The saturation field of the spin-½ XX J₁–J₂ chain

Each site n ∈ ℤ has a spin Sₙ of length ½ (ħ = 1), and

H = H₀ − h Sᶻ_total, with H₀ = Σₙ [−(SˣₙSˣₙ₊₁ + SʸₙSʸₙ₊₁) + 2 (SˣₙSˣₙ₊₂ + SʸₙSʸₙ₊₂)].

Bracket h_sat, the least h at which the polarized state is a ground state.

Upper bounds are rounded up, after adding a tiny safety margin.

The polarized state has ⟨H₀⟩ = 0 per site. A magnon (one spin lowered by a step) of momentum k costs h + T(k), with T(k) = −cos k + 2 cos 2k.

With u = cos k, h + T = h + 4u² − u − 2. This is h + 1 at k = 0 and h + 3 at k = π. Over all k, the largest root in h occurs at cos k = 1/8. Below it a magnon lowers the energy, so h_sat ≥ h₁ = 2.0625, where h + T = 4(u − 0.125)².

For each spin let ν = ½ − Sᶻ and β = S⁺. Then, summing the quadratic form over sites, H = const + β†(h + T)β. At h = 2.0625, with |A|² = A†A, β†(h + T)β = Σₙ [(1/16) |4S⁺ₙ − S⁺ₙ₊₁ + 4S⁺ₙ₊₂|²]. Every part is nonnegative at h₁, so h_sat = h₁ exactly.

For comparison, H is the sum of the translates of

K = −(1/2) (Sˣ₁Sˣ₂ + Sʸ₁Sʸ₂ + Sˣ₂Sˣ₃ + Sʸ₂Sʸ₃) + 2 (Sˣ₁Sˣ₃ + Sʸ₁Sʸ₃) − h[(1/3) (Sᶻ₁ + Sᶻ₂ + Sᶻ₃)],

whose polarized state lies below all its states with 1, 2 and 3 magnons beyond h ≈ 3.00000, 1.500 and 0.000, so h_sat ≤ 3.00001. Adding to K the best terms that cancel between translates gives 2.06251.

With coupling g on SˣₙSˣₙ₊₂ + SʸₙSʸₙ₊₂, the cluster S₁…S₅ confirms each h₁ as h_sat to 0.00001:

g | h₁ | reached at
−2 | 3 | k = 0
0.5 | 0.75 | cos k = 1/2
1 | 1.125 | cos k = 1/4
3 | 73/24 ≈ 3.0417 | cos k = 1/12
4 | 4.03125 | cos k = 1/16
6 | 289/48 ≈ 6.0208 | cos k = 1/24